Squares of differential operators for a quartic dispersion

(a) On the line, with p = −i d/dx, let H = p⁴ + (1/2)px²p − (1/2)p² + (1/2)x⁴. Enclose E₀, the infimum of ⟨H⟩.
(b) As in (a), with H = p⁴ + (1/2)px²p − (1/2)p² + x⁴.
(c) As in (a), with H = p⁴ + (1/2)px²p − (1/2)p² + 6x⁴.

Bounds are rounded outwards (lower ones down, upper ones up). Gaps and percentages come from the rounded numbers as printed.

(a) H is real, so take ψ real. Products are reduced by parts: ∫fψψ′ = −½∫f′ψ², ∫fψ′ψ″ = −½∫f′ψ′² and ∫fψψ″ = ∫(½f″ψ² − fψ′²).

The squares
  ‖ψ″ − (1/4)x²ψ + (5/8)ψ‖² = ⟨p⁴ + (1/2)px²p − (5/4)p² + (1/16)x⁴ − (5/16)x² − 7/64⟩
  (7/16)‖x²ψ − (1/2)ψ‖² = ⟨(7/16)x⁴ − (7/16)x² + 7/64⟩
  (3/4)‖ψ′ + xψ‖² = ⟨(3/4)p² + (3/4)x² − 3/4⟩
add up to ⟨H − 3/4⟩, so E₀ ≥ 3/4 = 0.75.

Mixing xψ′ into the squares does better:
  ‖ψ″ + (7/10)x²ψ + (41/30)xψ′ + (11/15)ψ‖² = ⟨p⁴ + (421/900)px²p − (17/6)p² + (49/100)x⁴ − (553/300)x² + 421/450⟩
  (1/100)‖x²ψ + xψ′ − (4/3)ψ‖² = ⟨(1/100)px²p + (1/100)x⁴ − (17/300)x² + 7/225⟩
  (1/45)‖xψ′ + (1/2)ψ‖² = ⟨(1/45)px²p − 1/180⟩
  (7/3)‖ψ′ + (9/10)xψ‖² = ⟨(7/3)p² + (189/100)x² − 21/10⟩
  (1/100)‖xψ‖² = ⟨(1/100)x²⟩
These add up to ⟨H − 41/36⟩, so E₀ ≥ 41/36 > 1.138.

The state e^(−5x²/12) has ⟨p⁴⟩ = 25/48, ⟨px²p⟩ = 3/4, ⟨p²⟩ = 5/12 and ⟨x⁴⟩ = 27/25, so E₀ ≤ 25/48 + 3/8 − 5/24 + 27/50 = 491/400 < 1.228.

The state (1 − x²/12)e^(−x²/3) has ⟨p⁴⟩ = 371/681, ⟨px²p⟩ = 705/908, ⟨p²⟩ = 295/681 and ⟨x⁴⟩ = 3537/3632, so E₀ ≤ 371/681 + 705/1816 − 295/1362 + 3537/7264 = 8741/7264 < 1.204.

So 1.138 ≤ E₀ ≤ 1.204, a gap of 6.6% of the height above the least value of H's Weyl symbol (1.00). Numerically (uncertified) E₀ ≈ 1.1918. On the same scale the lower bounds 0.750 and 1.138 miss it by 44% and 5.4%, and the upper bounds 1.228 and 1.204 by 3.6% and 1.2%.

(b) The squares
  ‖ψ″ − (1/4)x²ψ + (3/4)ψ‖² = ⟨p⁴ + (1/2)px²p − (3/2)p² + (1/16)x⁴ − (3/8)x² + 1/16⟩
  (15/16)‖x²ψ − (1/3)ψ‖² = ⟨(15/16)x⁴ − (5/8)x² + 5/48⟩
  ‖ψ′ + xψ‖² = ⟨p² + x² − 1⟩
add up to ⟨H − 5/6⟩, so E₀ ≥ 5/6 > 0.833.

Mixing xψ′ into the squares does better:
  ‖ψ″ + x²ψ + (79/50)xψ′ + (21/25)ψ‖² = ⟨p⁴ + (1241/2500)px²p − (163/50)p² + x⁴ − (153/50)x² + 1723/1250⟩
  (9/2500)‖xψ′ − 2ψ‖² = ⟨(9/2500)px²p + 27/1250⟩
  (69/25)‖ψ′ + (145/138)xψ‖² = ⟨(69/25)p² + (841/276)x² − 29/10⟩
  (89/6900)‖xψ‖² = ⟨(89/6900)x²⟩
These add up to ⟨H − 3/2⟩, so E₀ ≥ 3/2 = 1.5.

The state e^(−x²/2) has ⟨p⁴⟩ = 3/4, ⟨px²p⟩ = 3/4, ⟨p²⟩ = 1/2 and ⟨x⁴⟩ = 3/4, so E₀ ≤ 3/4 + 3/8 − 1/4 + 3/4 = 13/8 = 1.625.

The state (1 − x²/8)e^(−3x²/8) has ⟨p⁴⟩ = 2115/2624, ⟨px²p⟩ = 131/164, ⟨p²⟩ = 175/328 and ⟨x⁴⟩ = 236/369, so E₀ ≤ 2115/2624 + 131/328 − 175/656 + 236/369 = 37271/23616 < 1.579.

So 1.500 ≤ E₀ ≤ 1.579, a gap of 5.7% of the height above the least value of H's Weyl symbol (1.38). Numerically (uncertified) E₀ ≈ 1.5646. On the same scale the lower bounds 0.833 and 1.500 miss it by 53% and 4.7%, and the upper bounds 1.625 and 1.579 by 4.4% and 1.0%.

(c) The squares
  ‖ψ″ − (1/4)x²ψ + ψ‖² = ⟨p⁴ + (1/2)px²p − 2p² + (1/16)x⁴ − (1/2)x² + 1/2⟩
  (95/16)‖x²ψ − (24/95)ψ‖² = ⟨(95/16)x⁴ − 3x² + 36/95⟩
  (3/2)‖ψ′ + (3/2)xψ‖² = ⟨(3/2)p² + (27/8)x² − 9/4⟩
  (1/8)‖xψ‖² = ⟨(1/8)x²⟩
add up to ⟨H − 521/380⟩, so E₀ ≥ 521/380 > 1.371.

Mixing xψ′ into the squares does better:
  ‖ψ″ + (73/30)x²ψ + (23/10)xψ′ + (37/30)ψ‖² = ⟨p⁴ + (127/300)px²p − (143/30)p² + (5329/900)x⁴ − (9709/900)x² + 799/225⟩
  (71/900)‖x²ψ + (63/71)xψ′ − (31/71)ψ‖² = ⟨(441/7100)px²p + (71/900)x⁴ − (251/900)x² + 1457/31950⟩
  (31/2130)‖xψ′ − (13/31)ψ‖² = ⟨(31/2130)px²p + 286/33015⟩
  (64/15)‖ψ′ + (103/64)xψ‖² = ⟨(64/15)p² + (10609/960)x² − 103/15⟩
  (1/64)‖xψ‖² = ⟨(1/64)x²⟩
These add up to ⟨H − 1011/310⟩, so E₀ ≥ 1011/310 > 3.261.

The state e^(−3x²/4) has ⟨p⁴⟩ = 27/16, ⟨px²p⟩ = 3/4, ⟨p²⟩ = 3/4 and ⟨x⁴⟩ = 1/3, so E₀ ≤ 27/16 + 3/8 − 3/8 + 2 = 59/16 < 3.688.

The state (1 − x²/5)e^(−3x²/5) has ⟨p⁴⟩ = 423/205, ⟨px²p⟩ = 131/164, ⟨p²⟩ = 35/41 and ⟨x⁴⟩ = 1475/5904, so E₀ ≤ 423/205 + 131/328 − 35/82 + 1475/984 = 2174/615 < 3.535.

So 3.261 ≤ E₀ ≤ 3.535, a gap of 8.4% of the height above the least value of H's Weyl symbol (3.26). Numerically (uncertified) E₀ ≈ 3.4520. On the same scale the lower bounds 1.371 and 3.261 miss it by 64% and 5.9%, and the upper bounds 3.688 and 3.535 by 7.2% and 2.5%.